How low can the energy of Mn₂O₇ go?

106 nonrelativistic electrons move in the continuum among 9 fixed point nuclei: two of charge 25 and seven of charge 8. All Coulomb terms are included. E is the infimum of the ground-state energy, in hartrees, over all positions of the nuclei. Bound it by hand.

Final and intermediate bounds are rounded outwards (lower ones down, upper ones up) unless marked ≈, with the constant K rounded down. Gaps come from the printed bounds.

1. The united atom. Drop every repulsion, and give a nucleus of charge Z the share Z/106 of the kinetic energy. The Hamiltonian becomes an average of bare atoms of charge 106, whose shells fill as 2, 8, 18, 32, 46:
E ≥ −5618·(2 + 8/4 + 18/9 + 32/16 + 46/25) ≥ −55282.

2. The nearest nucleus. The potential is linear in each nuclear charge, so at worst each is 0 or 25. By Baxter's inequality the whole potential energy is at least −Σ 51/dᵢ, where dᵢ is electron i's distance from the nearest nucleus. The kinetic energy at density ρ is at least K∫ρ^(5/3) (Lieb–Thirring), with K = 2.23 (Frank, Hundertmark, Jex and Nam), and Kρ^(5/3) − Wρ ≥ −cW₊^(5/2) with c = 0.4(0.6/K)^(3/2). Here c ≤ 0.0559. For W = 51/d − 51/0.2, ∫W₊^(5/2) ≤ 9·(5π²/4)·51^(5/2)·√0.2 ≤ 922400, so
E ≥ −0.0559·922400 − 106·51/0.2 ≥ −78593.

3. Teller's theorem. By Lieb and Oxford, Σ 1/rᵢⱼ averages at least the Hartree energy D less 1.68∫ρ^(4/3). Since 1.68ρ^(4/3) ≤ 0.18ρ^(5/3) + 0.84²ρ/0.18, that costs 0.84²·106/0.18 ≤ 415.6 and leaves K = 2.05, with c ≤ 0.0634. What remains is a Thomas–Fermi functional, in which atoms never bind, so each nucleus can be treated alone. The tangent to D at a cloud that screens Z/r to W = Z/(r(1 + ar)²) costs 0.4Z²a, and ∫W^(5/2) = (35π²/32)Z^(5/2)/√a.
Mn, with a = 2.6: 0.4·25²·2.6 + 0.0634·(35π²/32)·25^(5/2)/√2.6 ≤ 1977
O, with a = 1.8: 0.4·8²·1.8 + 0.0634·(35π²/32)·8^(5/2)/√1.8 ≤ 138.5
So E ≥ −2·1977 − 7·138.5 − 415.6 ≥ −5340.

4. Separate atoms as the trial state. For this bound, take the fillings 1s² 2p⁶ 2s² 3d¹⁰ 3s² 3p³ and 1s² 2p⁶, which needn't be the atom's own. Average over determinants and drop exchange. By Newton's theorem each pair repels by at most ⟨1/r⟩ of its later member, so each subshell sees a point charge Z* and can be hydrogenic. Within a nodeless one there is a further factor 1 − C(4n, 2n)/16ⁿ, at most 5/8 for 1s, 0.73 for 2p and 0.78 for 3d. Some combination of hydrogenic 2p and 3p is orthogonal to the 2p already chosen, and serves as 3p with energy at most −Z*²/18; likewise for 2s and 3s.
Mn 1s²: Z* = 25 − 5/16 = 24.6875, energy −2·24.6875²/2 ≤ −609
Mn 2p⁶: Z* = 25 − 2 − 2.5·0.73 = 21.175, energy −6·21.175²/8 ≤ −336
Mn 2s²: Z* = 25 − 8 − 0.5 = 16.5, energy −2·16.5²/8 ≤ −68
Mn 3d¹⁰: Z* = 25 − 10 − 4.5·0.78 = 11.49, energy −10·11.49²/18 ≤ −73
Mn 3s²: Z* = 25 − 20 − 0.5 = 4.5, energy −2·4.5²/18 ≤ −2.2
Mn 3p³: Z* = 25 − 22 − 1 = 2, energy −3·2²/18 ≤ −0.66
O 1s²: Z* = 8 − 5/16 = 7.6875, energy −2·7.6875²/2 ≤ −59.09
O 2p⁶: Z* = 8 − 2 − 2.5·0.73 = 4.175, energy −6·4.175²/8 ≤ −13.07
Adding the atoms, E ≤ −2·1088.86 − 7·72.16 ≤ −2682.

Result: −5340 ≤ E ≤ −2682. Relative to the trial state's total binding, 2682, the gaps are 1961% (united atom), 2830% (Baxter and Lieb–Thirring) and 99.1% (Teller). Step 1 isn't extensive: for 2 copies of Mn₂O₇ the united atom gives −22472·(2 + 8/4 + 18/9 + 32/16 + 50/25 + 72/36 + 30/49) ≈ −283400, below step 2's −157186.